A wire network of eight cells at flux 1/10 per square

· 1 · · ·
2 2 3 · ·
4 5 6 7 7
8 8 8 · ·

Equal digits mark the unit squares of one cell, and thin wires follow the cells' outlines. With f = 1/10 flux quanta per square, bound the lowest eigenvalue λ of (−i d/ds − a)², where a is the vector potential along a wire and junctions are Kirchhoff. In a superconductor, λ sets the Little–Parks shift of Tc.

Bounds are rounded outwards (lower ones down, upper ones up). Percentages come from the printed bounds.

From the picture's lower left corner, the junctions are at A(1, 3), B(2, 3), C(0, 2), D(1, 2), E(2, 2), F(3, 2), G(0, 1), H(1, 1), I(2, 1), J(3, 1). A ring of length P whose flux is δ from an integer costs at least (2πδ/P)². Share out each wire's kinetic energy among rings:

cells enclosed | wires | P | flux | level | share | share×level ≥
1 | AB AB′ | 4 | 1/10 | π²/400 | 1/2 | 0.0123
7 | FJ FJ′ | 6 | 1/5 | π²/225 | 1/2 | 0.0219
2, 3 | AB AC BF CD DE EF | 8 | 3/10 | 9π²/1600 | 1/6 | 0.0092
4, 8 | CD CG DH GJ HI IJ | 10 | 2/5 | 4π²/625 | 1/6 | 0.0105
1, 2, 3 | AB′ AC BF CD DE EF | 10 | 2/5 | 4π²/625 | 1/6 | 0.0105
2, 4, 5 | AB AC BE CG EI GH HI | 8 | 2/5 | π²/100 | 1/6 | 0.0164
3, 6, 7 | BE BF EI FJ′ IJ | 10 | 2/5 | 4π²/625 | 1/3 | 0.0210
4, 5, 8 | CD CG DE EI GJ IJ | 10 | 1/2 | π²/100 | 1/6 | 0.0164
5, 6, 8 | DE DH EF FJ GH GJ | 10 | 1/2 | π²/100 | 1/3 | 0.0328
1, 2, 4, 5 | AB′ AC BE CG EI GH HI | 10 | 1/2 | π²/100 | 1/3 | 0.0328
2, 3, 5, 6 | AB AC BF CD DH FJ HI IJ | 10 | 1/2 | π²/100 | 1/6 | 0.0164
4, 5, 6, 7 | CD CG DE EF FJ′ GH HI IJ | 12 | 1/2 | π²/144 | 1/6 | 0.0114

No wire's shares may exceed 1 in all, and each wire collects share×level from every ring through it. The phase θ is for later.

wire | cells beside it | ℓ | θ = 2πf∫x dy | share used | cost per probability
AB | 1, 2 | 1 | 0 | 1 | 0.0123 + 0.0092 + 0.0164 + 0.0164 = 0.0543
AB′ | 1 | 3 | −π/5 | 1 | 0.0123 + 0.0105 + 0.0328 = 0.0556
AC | 2 | 2 | 0 | 1 | 0.0092 + 0.0105 + 0.0164 + 0.0328 + 0.0164 = 0.0853
BE | 2, 3 | 1 | −2π/5 | 5/6 | 0.0164 + 0.0210 + 0.0328 = 0.0702
BF | 3 | 2 | −3π/5 | 5/6 | 0.0092 + 0.0105 + 0.0210 + 0.0164 = 0.0571
CD | 2, 4 | 1 | 0 | 1 | 0.0092 + 0.0105 + 0.0105 + 0.0164 + 0.0164 + 0.0114 = 0.0744
CG | 4 | 1 | 0 | 1 | 0.0105 + 0.0164 + 0.0164 + 0.0328 + 0.0114 = 0.0875
DE | 2, 5 | 1 | 0 | 1 | 0.0092 + 0.0105 + 0.0164 + 0.0328 + 0.0114 = 0.0803
DH | 4, 5 | 1 | −π/5 | 2/3 | 0.0105 + 0.0328 + 0.0164 = 0.0597
EF | 3, 6 | 1 | 0 | 5/6 | 0.0092 + 0.0105 + 0.0328 + 0.0114 = 0.0639
EI | 5, 6 | 1 | −2π/5 | 1 | 0.0164 + 0.0210 + 0.0164 + 0.0328 = 0.0866
FJ | 6, 7 | 1 | −3π/5 | 1 | 0.0219 + 0.0328 + 0.0164 = 0.0711
FJ′ | 7 | 5 | −π | 1 | 0.0219 + 0.0210 + 0.0114 = 0.0543
GH | 4, 8 | 1 | 0 | 1 | 0.0164 + 0.0328 + 0.0328 + 0.0114 = 0.0934
GJ | 8 | 5 | 3π/5 | 2/3 | 0.0105 + 0.0164 + 0.0328 = 0.0597
HI | 5, 8 | 1 | 0 | 1 | 0.0105 + 0.0164 + 0.0328 + 0.0164 + 0.0114 = 0.0875
IJ | 6, 8 | 1 | 0 | 1 | 0.0105 + 0.0210 + 0.0164 + 0.0164 + 0.0114 = 0.0757

The cheapest wire bounds the whole, so λ ≥ 0.0543, set by AB and FJ′. From above, London's trial state has constant modulus. If its phase winds (0, 0, 0, 0, 0, 0, 0, 1) times around the cells, its loop currents 2πj obey Kirchhoff's equations, with lengths as resistances and winding − flux as the source:

4j₁ − j₂ = −1/10
−j₁ + 6j₂ − j₃ − j₄ − j₅ = −1/5
−j₂ + 4j₃ − j₆ = −1/10
−j₂ + 4j₄ − j₅ − j₈ = −1/10
−j₂ − j₄ + 4j₅ − j₆ − j₈ = −1/10
−j₃ − j₅ + 4j₆ − j₇ − j₈ = −1/10
−j₆ + 6j₇ = −1/5
−j₄ − j₅ − j₆ + 8j₈ = 1 − 3/10

Thus j ≈ (−0.04000, −0.05999, −0.04966, −0.03128, −0.03900, −0.03864, −0.03977, 0.07389), and Σj×(right side) ≈ 0.09153. Times 4π², over the total length 29, this gives λ ≤ 0.1247. The windings (0, 0, 0, 0, 0, 0, 0, 0) give the next-lowest value, 0.1290.

Solving on each wire gives an exact count. The levels below k² number Σ⌊kℓ/π⌋ plus the negative pivots of the Hermitian matrix with diagonal Σ cot kℓ and off-diagonals −Σexp(iθ)/sin kℓ.

Here every kℓ is below π, so only the pivots count.

k | pivots, A to J | count
0.3185 | 5.09, 4.58, 6.43, 7.51, 8.31, 4.55, 3.92, 3.56, 3.34, 0.0046 | 0
0.3186 | 5.09, 4.58, 6.43, 7.51, 8.31, 4.55, 3.91, 3.56, 3.33, −0.00056 | 1

The count gives 0.101442 ≤ λ ≤ 0.101506. The rings reach 53% of that upper bound, and London's exceeds it by 23%.

The three methods at this and other fields:

flux f | rings' bound, best shares | λ | London's bound | windings
1/20 | 0.0195 | 0.0313 to 0.0314 | 0.0323 | (0, 0, 0, 0, 0, 0, 0, 0)
1/10 | 0.0560 | 0.101442 to 0.101506 | 0.125 | (0, 0, 0, 0, 0, 0, 0, 1)
1/5 | 0.0721 | 0.155 to 0.156 | 0.192 | (0, 1, 0, 0, 0, 0, 0, 1)
3/10 | 0.0834 | 0.166 to 0.167 | 0.263 | (0, 1, 0, 0, 0, 0, 1, 1)
2/5 | 0.0580 | 0.156 to 0.157 | 0.324 | (0, 1, 0, 0, 1, 0, 1, 1)
1/2 | 0.0987 | 0.151 to 0.152 | 0.368 | (0, 1, 1, 0, 1, 0, 1, 2)